Raising a lower bound with many small moment matrices: 7 electrons in 5 orbitals of F···Cl···AlH₂ with Cl 1.63 Å from F and 4.41 Å from Al

The reacting complex F···Cl···AlH₂, with Cl 1.63 Å from F and 4.41 Å from Al, in a straight line. It lies in the yz plane. We keep 7 electrons in 5 localized ROHF/6-31G* orbitals of the doublet, and freeze the other 34. Filled in the mean field: 1 = σ(Cl–F), 2 = px(Cl), 3 = py(Cl). Half filled: 4 = sp(Al). Empty: 5 = σ*(Cl–F).

Let a_p and b_p remove an up and a down electron from orbital p, and E_pq = a_p†a_q + b_p†b_q. Then H = Σ h_pq E_pq + ½ Σ (pq|rs) (E_pq E_rs − δ_qr E_ps) is defined by these rounded integrals, with h_pq = h_qp and (pq|rs) = (qp|rs) = (rs|pq). Any others are set to zero. That can drop small repulsion integrals, apart from their mean field, which we add to h. With that and the rounding, this H is only a model of the active space. Energies are in millihartree.
h11 = −3422, h22 = −2913, h33 = −2912, h44 = −1115, h55 = −2687, h14 = −14, h15 = −177, h45 = 119
(11|11) = 779, (11|22) = 395, (11|33) = 396, (11|44) = 116, (11|55) = 599, (22|22) = 542, (22|33) = 482, (22|44) = 144, (22|55) = 429, (33|33) = 542, (33|44) = 144, (33|55) = 429, (44|44) = 361, (44|55) = 135, (55|55) = 540
(12|12) = 13, (13|13) = 13, (15|15) = 177, (23|23) = 30, (25|25) = 24, (35|35) = 24, (45|45) = 3
(11|14) = 17, (11|15) = −140, (11|45) = −30, (22|15) = 83, (22|45) = −18, (33|15) = 83, (33|45) = −18, (44|14) = −3, (44|15) = 16, (44|45) = 18, (55|14) = 9, (55|15) = −51, (55|45) = −26
(12|25) = 16, (13|35) = 16, (14|15) = −11, (15|45) = 5, (24|25) = −2, (34|35) = −2

E₀ is the lowest energy of this finite-basis H for 7 electrons with total spin 1/2. ⟨H⟩ is linear in the moments γ_pq = ⟨E_pq⟩ and Γ(pq|rs) = ⟨E_pq E_rs⟩ − δ_qr γ_ps, the spin-free one- and two-electron reduced density matrices (RDMs). As H is real, we can take the state to be real, with γ_pq = γ_qp and Γ(pq|rs) = Γ(rs|pq) = Γ(qp|sr). Minimizing ⟨H⟩ over all values of the moments that meet a chosen set of necessary conditions is a semidefinite program, and gives a lower bound (the variational 2-RDM method, or bootstrap).

Our operators are the excitations E_pq, the triplet excitations M_pq = √6 b_p†a_q, the singlet pairs S_pq = b_q a_p + b_p a_q, the triplet pairs T_pq = √6 a_q a_p, the hole pairs S† and T†, and c_p = √2 a_p and c†. The square roots only clear fractions. Averaging a state over all directions of its spin leaves γ and Γ unchanged, so we always do so, for trial states too. Then γ and Γ determine the averages of our operators' products. Normal ordering gives
⟨E_pq†E_rs⟩ = δ_pr γ_qs + Γ(qp|rs)
⟨M_pq†M_rs⟩ = 3δ_pr γ_qs − Γ(qp|rs) − 2Γ(qs|rp)
⟨S_pq†S_rs⟩ = Γ(pr|qs) + Γ(ps|qr)
⟨T_pq†T_rs⟩ = Γ(pr|qs) − Γ(ps|qr)
For holes, add 2δ_pq w_rs + 2δ_rs w_pq − δ_ps w_rq − δ_rq w_ps to each Γ(pq|rs), where w = δ − γ.

The N-representability conditions that we impose are:
- Sum rules, two for the number of electrons and one for the total spin: R = Σ γ_pp − 7, R_pq = Σ_r Γ(pq|rr) − 6γ_pq and V = Σ Γ(pq|qp) + 12 are zero.
- Box bounds: 0 ≤ γ_pp ≤ 2, 0 ≤ Γ(pp|qq) ≤ 4, and any other γ is within ±1 and Γ within ±2.
- ⟨A†A⟩ ≥ 0 for each single operator A above.
- The square O†O has ⟨O†O⟩ ≥ 0 for every real combination O of the operators in a chosen basis, so that their moment matrix ⟨A†B⟩ is positive semidefinite. It has a block for each type of operator, and the constant 1 counts as type E. Complete blocks give the P (S, T), Q (S†, T†) and G (E, M) conditions.

This H is small enough to diagonalize, so we do that first. To make a trial state, we take the main kets of the exact lowest state, and optimize and round their amplitudes. This trial state, which we don't normalize, gives an upper bound. In its kets, pq creates the singlet pair a_p†b_q† + a_q†b_p†, pp creates a_p†b_p†, and a lone p creates a_p†.
ψ = 100|11 22 33 4⟩ − 12|22 33 55 4⟩ − 3|11 22 55 4⟩ − 3|11 33 55 4⟩ + |15 22 33 4⟩ − |22 33 44 5⟩
Its energy is U ≈ −11980.404, and its correlation energy, counted from its first ket, is 22. The orbitals hold 1.97, 2.00, 2.00, 1.00 and 0.03 electrons. By the gap we mean U minus the lower bound, and by a gain or loss a rise or fall of the lower bound. We also solve with complete blocks beforehand, and use that bound and E₀ to judge our progress and decide when to stop.

We start with these operators in the basis:
Complete blocks: S†, T†
The bound is then −12043.8.

Small matrices are cheaper than large ones, so instead of enlarging that basis we now choose small sets of operators of one type, and require each set's own moment matrix to be positive semidefinite. Sets may overlap. A step can start a new set, extend one, or merge two, and its cost is the number of new entries below the diagonal. At each step we look for moves that would rule out the current minimizer, and shortlist them by cheap estimates that use ψ. We try each candidate by solving again, and keep the one that gains most for its cost. Those that we show or work through are picked afterwards: the best of each sort of move, and a random sample of the others. Choices are made before rounding, and ties or very near ties are broken arbitrarily. Gains, losses and computed bounds follow from the rounded gaps, so a very small gain or loss shows as zero. Moments, matrix entries, weights and other diagnostics are each rounded from unrounded values, so they can disagree in the last digits, or show as zero when small. Numbers are computed in floating point unless they are called proved. Proved bounds are rounded outwards, and the windows between them come from the printed numbers, as do percentages. By the minimizer we mean the optimal moments, taken near their analytic centre if they aren't unique.

The dual solution is a certificate: it writes ⟨H⟩ as the bound plus nonnegative terms, such as weighted squares. A term's slack is its value in ψ, so the slacks add up to the gap and show where the bound, or ψ, falls short. In a tight certificate, an operator's square can therefore have a large weight only if the operator nearly annihilates ψ. A certificate's split into squares isn't unique, so squares that we quote in different places can come from different splits.

Step 1. The gap is 63.4. We try 18 candidates, and show 3.
Slack in each block or other part of the certificate, leaving out any that rounds to zero: S† 51, T† 12.
The minimizer has Γ(11|45) = −0.91 (0.00 in ψ; coefficient −60 in ⟨H⟩, counting every term with this moment), Γ(11|44) = 1.95, Γ(11|55) = 0.03, Γ(14|41) = −0.97, Γ(14|51) = 0.45 and Γ(15|51) = −0.01. For O = S15 + 0.4 S14,
⟨O†O⟩ = [Γ(11|55) + Γ(15|51)] + 0.16[Γ(11|44) + Γ(14|41)] + 0.8[Γ(11|45) + Γ(14|51)] = 0.02 + 0.16 − 0.37 = −0.19, against 0.16 in ψ.
candidate | a violated O | ⟨O†O⟩ | in ψ | cost | gain
start {M54, M55} | M55 + 0.6 M54 | −2.4 | 1.1 | 1 | 31.6
start {S14, S15} | S15 + 0.4 S14 | −0.19 | 0.16 | 1 | 18.1
start {S44, S45} | S44 + S45 | −2.1 | 0.01 | 1 | 43.1
We start {S44, S45}.

Step 2. The gap is 20.30. We try 18 candidates, and show 5.
The minimizer has Γ(35|53) = −0.0554 (−0.030 in ψ; coefficient 24 in ⟨H⟩), γ33 = 2.00, γ55 = 0.0560 and Γ(35|35) = −0.096. For O = E35 + 0.05 E53,
⟨O†O⟩ = [γ55 + Γ(35|53)] + 0.0025[γ33 + Γ(35|53)] + 0.1Γ(35|35) = 0.0006 + 0.0049 − 0.0096 = −0.0041, against 0.00079 in ψ.
candidate | a violated O | ⟨O†O⟩ | in ψ | cost | gain
add S15 to {S44, S45} | S44 + 0.8 S15 + 0.6 S45 | −0.010 | 0.0061 | 2 | 0.08
start {E13, E35, E53} | E35 + 0.2 E13 + 0.06 E53 | −0.0062 | 0.0027 | 3 | 0.09
start {E35, E53} | E35 + 0.05 E53 | −0.0041 | 0.00079 | 1 | 0.06
start {M35, M53} | M35 − 0.05 M53 | −0.0040 | 0.0024 | 1 | 0.15
start {S15, S55} | S15 − 0.9 S55 | −0.58 | 0.064 | 1 | 13.45
We start {S15, S55}.

Step 3. The gap is 6.85. We try 19 candidates, and show 8.
Slack by part: single operators 0.1, S 2.1, S† 3.2, T† 1.5.
The minimizer has Γ(15|45) = −0.18 (0.00 in ψ; coefficient 10 in ⟨H⟩). For A = M15, B = M54 and C = M51,
⟨A†A⟩ = 3γ55 − 2Γ(11|55) − Γ(15|51) = 0.10
⟨A†B⟩ = −3Γ(15|45) = 0.54, ⟨B†B⟩ = 3γ44 − 2Γ(44|55) − Γ(45|54) = 2.91
⟨A†C⟩ = −3Γ(15|15) = 0.83, ⟨B†C⟩ = 3γ14 − 2Γ(14|55) − Γ(15|54) = −0.03, ⟨C†C⟩ = 3γ11 − 2Γ(11|55) − Γ(15|51) = 5.83
So O = A − 0.2B − 0.1C has ⟨O†O⟩ = −0.11, against 0.12 in ψ.
candidate | a violated O | ⟨O†O⟩ | in ψ | cost | gain
add S11 to {S15, S55} | S55 − 0.7 S15 + 0.2 S11 | −0.14 | 0.030 | 2 | 4.24
add S14 to {S15, S55} | S55 + 0.3 S14 | −0.093 | 0.15 | 2 | 1.12
start {M11, M51} | M11 + 0.1 M51 | −0.026 | 0.048 | 1 | 1.74
start {M11, M55} | M11 + 0.2 M55 | −0.0034 | 0.00039 | 1 | 0.21
start {M15, M51, M54} | M15 − 0.2 M54 − 0.1 M51 | −0.11 | 0.12 | 3 | 2.86
start {M15, M51, M55} | M15 + 0.6 M55 − 0.2 M51 | −0.095 | 0.033 | 3 | 3.06
start {S11, S14, S55} | S55 + 0.3 S14 + 0.1 S11 | −0.17 | 0.10 | 3 | 2.28
start {S11, S55} | S55 + 0.1 S11 | −0.039 | 0.0087 | 1 | 1.04
We add S11 to {S15, S55}.

Step 4. The gap is 2.609. We try 19 candidates, and show 5.
candidate | a violated O | ⟨O†O⟩ | in ψ | cost | gain
add S14 to {S11, S15, S55} | S55 + 0.4 S14 | −0.086 | 0.22 | 3 | 1.118
start {E45, E51} | E45 + 0.1 E51 | −0.019 | 0.036 | 1 | 0.187
start {M11, M14} | M11 + 0.8 M14 | −0.10 | 0.029 | 1 | 1.137
start {M15, M51} | M15 − 0.12 M51 | −0.0036 | 0.00030 | 1 | 0.153
start {S15, S45} | S45 + 0.9 S15 | −0.059 | 0.020 | 1 | 0.175
We start {M11, M14}.

Step 5. The gap is 1.472. We try 21 candidates, and show 7.
Slack by part: single operators 0.01, M 0.12, S 0.55, S† 0.62, T† 0.17.
The minimizer has Γ(45|45) = −0.020 (0.000 in ψ; coefficient 3 in ⟨H⟩), Γ(11|11) = 1.97, Γ(14|14) = 0.00, Γ(15|15) = −0.24, Γ(44|44) = 0.006 and Γ(55|55) = 0.029. For O = S55 + 0.9 S44 + 0.1 S11,
⟨O†O⟩ = 2Γ(55|55) + 1.62Γ(44|44) + 0.02Γ(11|11) + 3.6Γ(45|45) + 0.4Γ(15|15) + 0.36Γ(14|14) = 0.058 + 0.010 + 0.039 − 0.072 − 0.096 + 0.000 = −0.061, against 0.0090 in ψ.
candidate | a violated O | ⟨O†O⟩ | in ψ | cost | gain
add M15 to {M11, M14} | M11 + 0.2 M15 | −0.0024 | 0.0012 | 2 | 0.193
add M55 to {M11, M14} | M55 − 0.7 M14 | −0.041 | 0.023 | 2 | 0.035
add S44 to {S11, S15, S55} | S55 + 0.9 S44 + 0.1 S11 | −0.061 | 0.0090 | 3 | 0.031
add S45 to {S11, S15, S55} | S15 + 0.7 S45 | −0.022 | 0.012 | 3 | 0.428
start {E25, E52} | E25 + 0.04 E52 | −0.0010 | 0.00020 | 1 | 0.027
start {M11, M51} | M11 + 0.02 M51 | −0.0025 | 0.00059 | 1 | 0.090
start {M14, M55} | M55 − 0.7 M14 | −0.041 | 0.023 | 1 | 0.035
We add S45 to {S11, S15, S55}.

Step 6. The gap is 1.044. We try 18 candidates, and show 7.
Slack by part: M 0.13, S 0.48, S† 0.42, T† 0.01.
The minimizer has Γ(11|15) = 0.046 (0.020 in ψ; coefficient −280 in ⟨H⟩). For A = M11 and B = M51,
⟨A†A⟩ = 3γ11 − 3Γ(11|11) = 0.0004
⟨A†B⟩ = −3Γ(11|15) = −0.138, ⟨B†B⟩ = 3γ11 − 2Γ(11|55) − Γ(15|51) = 5.89
So O = A + 0.02B has ⟨O†O⟩ = −0.0028, against 0.00059 in ψ.
candidate | a violated O | ⟨O†O⟩ | in ψ | cost | gain
merge {S44, S45} and {S11, S15, S45, S55} | S44 + S55 + 0.1 S11 − 0.1 S15 | −0.069 | 0.0093 | 3 | 0.029
add M15 to {M11, M14} | M11 + 0.2 M15 | −0.0027 | 0.0012 | 2 | 0.222
add M51 to {M11, M14} | M11 + 0.02 M51 | −0.0028 | 0.00059 | 2 | 0.239
add S44 to {S11, S15, S45, S55} | S44 + S55 + 0.1 S11 | −0.069 | 0.0091 | 4 | 0.029
start {E12, E21} | E21 − 0.3 E12 | −0.00076 | 0.00011 | 1 | 0.005
start {M11, M51} | M11 + 0.02 M51 | −0.0028 | 0.00059 | 1 | 0.108
start {M15, M51} | M15 − 0.12 M51 | −0.0022 | 0.00030 | 1 | 0.048
We add M51 to {M11, M14}.

Step 7. The gap is 0.805. We try 18 candidates, and show 6.
Terms with most slack, taking at most one from each block: the square of S55 − 0.59 S15 − 0.17 S45 + 0.13 S11 with weight 47 has 0.42; the square of S33† + 0.98 S22† − 0.48 S11† + 0.47 S44† + … with weight 53 has 0.20.
candidate | a violated O | ⟨O†O⟩ | in ψ | cost | gain
merge {S44, S45} and {S11, S15, S45, S55} | S44 + S55 + 0.1 S11 − 0.1 S15 | −0.068 | 0.0093 | 3 | 0.027
add S33 to {S11, S15, S45, S55} | S55 + 0.12 S11 + 0.04 S33 | −0.0038 | 0.0043 | 4 | 0.236
start {E24, E25, E52} | E25 + 0.3 E24 + 0.04 E52 | −0.0016 | 0.00028 | 3 | 0.012
start {M12, M21} | M21 + 0.35 M12 | −0.0010 | 0.0010 | 1 | 0.009
start {M25, M52} | M25 − 0.04 M52 | −0.0010 | 0.00059 | 1 | 0.013
start {M35, M53} | M35 − 0.04 M53 | −0.0010 | 0.00059 | 1 | 0.012
We add S33 to {S11, S15, S45, S55}.

Step 8. The gap is 0.569. We try 18 candidates, and show 6.
Slack by part: M 0.04, S 0.30, S† 0.22, T† 0.01.
Terms with most slack: the square of S55 − 0.59 S15 − 0.17 S45 + 0.13 S11 + … with weight 47 has 0.26; the square of S22† − 0.67 S11† + 0.51 S44† + 0.37 S15† + … with weight 72 has 0.13.
candidate | a violated O | ⟨O†O⟩ | in ψ | cost | gain
merge {S44, S45} and {S11, S15, S33, S45, S55} | S44 + S55 + 0.1 S11 − 0.1 S15 + 0.03 S33 | −0.069 | 0.0059 | 4 | 0.028
add S22 to {S11, S15, S33, S45, S55} | S55 + 0.12 S11 + 0.04 S22 + 0.03 S33 | −0.0046 | 0.00090 | 5 | 0.254
start {E13, E31} | E31 − 0.3 E13 | −0.00030 | 0.00011 | 1 | 0.003
start {E25, E52} | E25 + 0.04 E52 | −0.00091 | 0.00020 | 1 | 0.010
start {E34, E35, E53} | E35 + 0.4 E34 + 0.03 E53 | −0.00080 | 0.00014 | 3 | 0.005
start {M25, M52} | M25 − 0.04 M52 | −0.00083 | 0.00059 | 1 | 0.010
We add S22 to {S11, S15, S33, S45, S55}.

We stop here, because the gap meets our target of 0.386. We did try 18 more candidates, which would have gained up to 0.038, but we leave them out. We end with 3 sets and 19 entries, for which the bound is −11980.719 and the gap is 0.315:
set | loss if removed
M11, M14, M51 | 1.331
S44, S45 | 0.115
S11, S15, S22, S33, S45, S55 | 18.85
Merging all the sets of each type would take 24 entries and leave a gap of 0.277.

Completing every block, which gives all of P, Q and G, would leave a gap of 0.112. Adding the T1 and T2 conditions as well, ⟨O†O + OO†⟩ ≥ 0 for every cubic O, would leave 0.064.

For a proof in whole numbers, we take the conditions that we chose, and leave out operators or split blocks wherever that loses little. We then search for whole numbers near their sum-of-squares certificate for 400⟨H⟩, by lattice reduction and simulated annealing, having found nothing good enough for 40⟨H⟩ or 100⟨H⟩. Each Gram matrix Z below is given by its lower triangle. It is positive semidefinite, since in Gaussian elimination no pivot is negative, and a zero pivot has only zeros beside it, and so Σ Z_AB ⟨A†B⟩ ≥ 0.

M11: 54244
M14: 4328 356
M51: 698 56 9
Pivots: 54244, 11, 0.009

S44: 12571
S45: 5165 2141
Pivots: 12571, 19

S55: 19644
S15: −11159 6593
S45: −3597 2000 684
S11: 2447 −1394 −447 305
S22: 594 −338 −108 74 18
S33: 594 −338 −108 74 18 18
Pivots: 19644, 254, 18, 0.11, 0.010, 0

S11†: 129818
S15†: −28759 87018
S22†: 1226 3538 48980
S33†: 1226 3538 2982 48389
S44†: 0 0 0 0 31155
S14†: 9092 −6816 0 0 −1400 2293
S55†: 15253 −2241 1806 1806 300 1000 1912
S45†: −1669 0 −292 −292 −181 0 −219 33
Pivots: 129818, 80647, 48788, 48038, 31155, 1307, 0.02, 0.23

S25†: 23791
S12†: 16600 18092
S24†: −2616 −800 2137
Pivots: 23791, 6509, 1688

S35†: 23767
S13†: 16600 18266
S34†: −2616 −800 2113
Pivots: 23767, 6672, 1667

T25†: 12533
T12†: −10200 11234
T24†: −1816 800 479
Pivots: 12533, 2933, 59

T35†: 12509
T13†: −10200 11412
T34†: −1816 800 455
Pivots: 12509, 3095, 42

T15†: 21144
T14†: −2416 279
Pivots: 21144, 2.9

Single squares, with |O|² = O†O: 19064|M33|² + 19442|M22|² + 33620|S23†|² + 20014|T23†|²
Sum rules: −399683 R + 59115 R11 + 3200 R14 + 12800 R15 + 69559 R22 + 69607 R33 − 14575 R44 − 5536 R45 + 65717 R55 − 829 V
Subtract the averages of all these from 400⟨H⟩. For example, these coefficients of 400⟨H⟩ split as follows:
γ15: −141600 = 57600 (S†) − 122400 (T†) − 76800 (sum rules)
Γ(11|15): −112000 = −4188 (M) − 5576 (S) − 115036 (S†) + 12800 (sum rules)
Γ(12|21): 5200 = 18092 (S†) − 11234 (T†) − 1658 (sum rules)
Γ(13|31): 5200 = 18266 (S†) − 11412 (T†) − 1658 (sum rules) + 4 (remainder)
Γ(15|15): 70800 = 9788 (S) + 61012 (S†)
Γ(15|22): 66400 = 33200 (S†) + 20400 (T†) + 12800 (sum rules)
Γ(15|33): 66400 = 33200 (S†) + 20400 (T†) + 12800 (sum rules)
Γ(23|32): 12000 = 13606 (single squares) − 1658 (sum rules) + 52 (remainder)
The remainder is −4791463 − 38γ11 − 149γ22 − 175γ33 + 31Γ(11|55) + 4Γ(13|31) + 52Γ(23|32) + 152Γ(44|44), which by the box bounds is at least −4792299.
So E₀ ≥ −4792299/400. The computed bound was −11980.719, so this shorter proof gives up 0.029.

With the trial state, we have proved −11980.748 ≤ E₀ ≤ −11980.404, a window of 0.344, or 1.6% of ψ's correlation energy. Our earlier diagonalization gave E₀ ≈ −11980.469, so the lower bound is off by 0.279 and the upper by 0.065.